Moment hierarchy for a Kitaev–Heisenberg–Γ-type model on the hyperoctagon lattice, K = (−1, −1), J = −0.1, Γ = 1

Spins 1/2 with Pauli matrices σ = (X, Y, Z) sit on the infinite hyperoctagon lattice (the cubic three-coordinated net (10,3)-a). Its 3D cell has twelve sites (A1 to A12), and A11(−1,0,1) is A11 shifted by (−1,0,1) cells. Each cell's 18 bonds form two symmetry classes:
class 1, K₁ = −1: x-bonds A1–A9, A4–A5, A6–A7, A8–A11(−1,0,1); y-bonds A1–A2, A3–A8, A5–A12(0,1,0), A7–A10; z-bonds A2–A6, A3–A4, A9–A12(0,0,1), A10–A11 (making chains)
class 2, K₂ = −1: x-bonds A2–A3, A10–A12; y-bonds A4–A6(−1,0,0), A9–A11(0,−1,1); z-bonds A1–A8(0,−1,0), A5–A7(−1,1,0) (making dimers)
H = Σ K σᵞᵢσᵞⱼ + J Σ σᵢ·σⱼ + Γ Σ (σᵅᵢσᵝⱼ + σᵝᵢσᵅⱼ) counts each bond once, with J = −0.1 and Γ = 1. Here γ is the bond's own axis, and α and β are the other two. Bound the ground-state energy per site, e.

Bounds and proved ranges are rounded outwards (lower ends down, upper ends up). Gaps and percentages come from the printed numbers.

Let k₁, k₂ be the means of ⟨σᵞσᵞ⟩ over each class, c₁, c₂ those of ⟨σ·σ⟩ over each class and g₁, g₂ those of ⟨σᵅσᵝ + σᵝσᵅ⟩ over each class. Then e = −k₁ − 0.5 k₂ − 0.1 c₁ − 0.05 c₂ + g₁ + 0.5 g₂. A symmetry that permutes the bonds' axes permutes X, Y and Z with them, by a rotation that includes time reversal if the permutation is odd. One bond is diagonal in Bell states, with levels 1.3, 0.9, −3.1, 0.9. Term by term, e ≥ −(3/2) × 3.1 = −4.6500.

Any state bounds e from above. These repeat a unit along the given cell vectors, perhaps with commuting or disjoint gates on top, so that interval arithmetic can evaluate them on the infinite lattice.
optimized unit | repeated by | e ≤
twelve unentangled spins | (1,0,0) (0,1,0) (0,0,1) | −1.5524
twelve spins with 18 commuting gates exp(−iθSᶻSᶻ), one a bond, in local axes | (1,0,0) (0,1,0) (0,0,1) | −2.1462
one 12-site cluster | (1,0,0) (0,1,0) (0,0,1) | −2.0266
one 12-site cluster joined by three 4-site gates | (1,0,0) (0,1,0) (0,0,1) | −2.2116

The matrix ⟨P†Q⟩ over any list of operators is positive semidefinite in every state. A ground state averaged over symmetries keeps its energy, so entries can be equated under translations and 24 point operations, and many vanish or coincide by spin symmetries and time reversal. Optimizing over the remaining entries, or moments, is a semidefinite program, whose dual certificate is verified in interval arithmetic. The list is centred on A1, with 1 included, and reach is the sum of an operator's sites' distances from the centre, in bonds. For example, with A1, A9, A2, A8(0,−1,0) as sites 0 to 3, the matrix's real part includes
P \ Q | X₀ | X₁ | X₂ | iZ₀Y₃ | iZ₀Z₁
X₀ | 1 | k₁ | ⟨X₀X₂⟩ | ⟨Y₀Y₃⟩ | ⟨Y₀Z₁⟩
X₁ | k₁ | 1 | ⟨X₁X₂⟩ | 0 | ⟨Z₀Y₁⟩
X₂ | ⟨X₀X₂⟩ | ⟨X₁X₂⟩ | 1 | 0 | 0
iZ₀Y₃ | ⟨Y₀Y₃⟩ | 0 | 0 | 1 | ⟨Z₁Y₃⟩
iZ₀Z₁ | ⟨Y₀Z₁⟩ | ⟨Z₀Y₁⟩ | 0 | ⟨Z₁Y₃⟩ | 1

rung | operators added (how many) | moments | e ≥ | relative gap to −2.2116 | seconds
1 | X, Y, Z to reach 1 (12); H's own bond strings to reach 1 (15) | 25 | −2.6852 | 21% | <0.1
2 | X, Y, Z to reach 2 (30) | 115 | −2.6847 | 21% | <0.1
3 | other Pauli strings on bonds to reach 3 (36) | 391 | −2.5236 | 14% | 0.2
4 | products of spins two steps apart to reach 2 (81) | 1301 | −2.4655 | 11% | 1
5 | three-spin products to reach 2 (81) | 1301 | −2.4516 | 11% | 3
6 | X, Y, Z to reach 3 (66); H's own bond strings to reach 3 (45); three-spin products to reach 3 (243) | 5005 | −2.3860 | 7.9% | 52
Three-spin products live on connected triples.

Starting from rung 5's −2.4516, each group of operators is either dropped or extended by one shell, and the extensions' gains were used to choose rung 6:
operators | e ≥ if dropped | next reach (how many) | moments | e ≥ if extended
X, Y, Z | −2.4901 | 3 (66) | 2531 | −2.4218
H's own bond strings | −2.4531 | 3 (45) | 2371 | −2.4259
other Pauli strings on bonds | −2.4943 | 5 (84) | 3165 | −2.4267
products of spins two steps apart | −2.4987 | not run | – | –
three-spin products | −2.4655 | 3 (243) | 2371 | −2.3871
Dropping products of spins two steps apart costs most, 0.0471 or 20% of that rung's gap. Of the extensions that were run, that of three-spin products gains most, 0.0645 or 27% of that rung's gap.

Rung 6 raises the −4.6500 found by hand to −2.3860, with a separate certificate that isn't printed. So −2.3860 ≤ e ≤ −2.2116, which is 0.6592 to 0.8336 below the unentangled state's −1.5524. Diagonalizing 12 sites with periods (1,0,0) (0,1,0) (0,0,1) gives an uncertified −2.1944, which the upper bound rules out for the infinite lattice. Minimizing and maximizing a mean under rung 5 and e ≤ −2.2116 bounds it too.
symmetry-averaged mean | rung 6, uncertified | best trial state | proved range
k₁ | 0.514 | 0.369 | 0.182 to 0.666
k₂ | 0.514 | 0.690 | −0.023 to 0.928
c₁ | 0.525 | 0.384 | not run
c₂ | 0.525 | 0.696 | not run
g₁ | −1.024 | −1.068 | not run
g₂ | −1.024 | −0.711 | −1.696 to −0.158

At other values of Γ, rung 5 and a state with commuting gates, its repeating unit and angles chosen afresh for each row, give these bounds, beside some of the rung's uncertified means:
Γ | e ≥ | e ≤ | relative gap | g₁ | g₂
0.25 | −1.2734 | −1.0908 | 17% | −1.02 | −1.02
0.5 | −1.6614 | −1.4573 | 14% | −1.05 | −1.05
0.75 | −2.0553 | −1.8010 | 14% | −1.05 | −1.05
1.25 | −2.8495 | −2.4923 | 14% | −1.06 | −1.06
1.5 | −3.2484 | −2.8389 | 14% | −1.06 | −1.06
2 | −4.0482 | −3.5329 | 15% | −1.07 | −1.07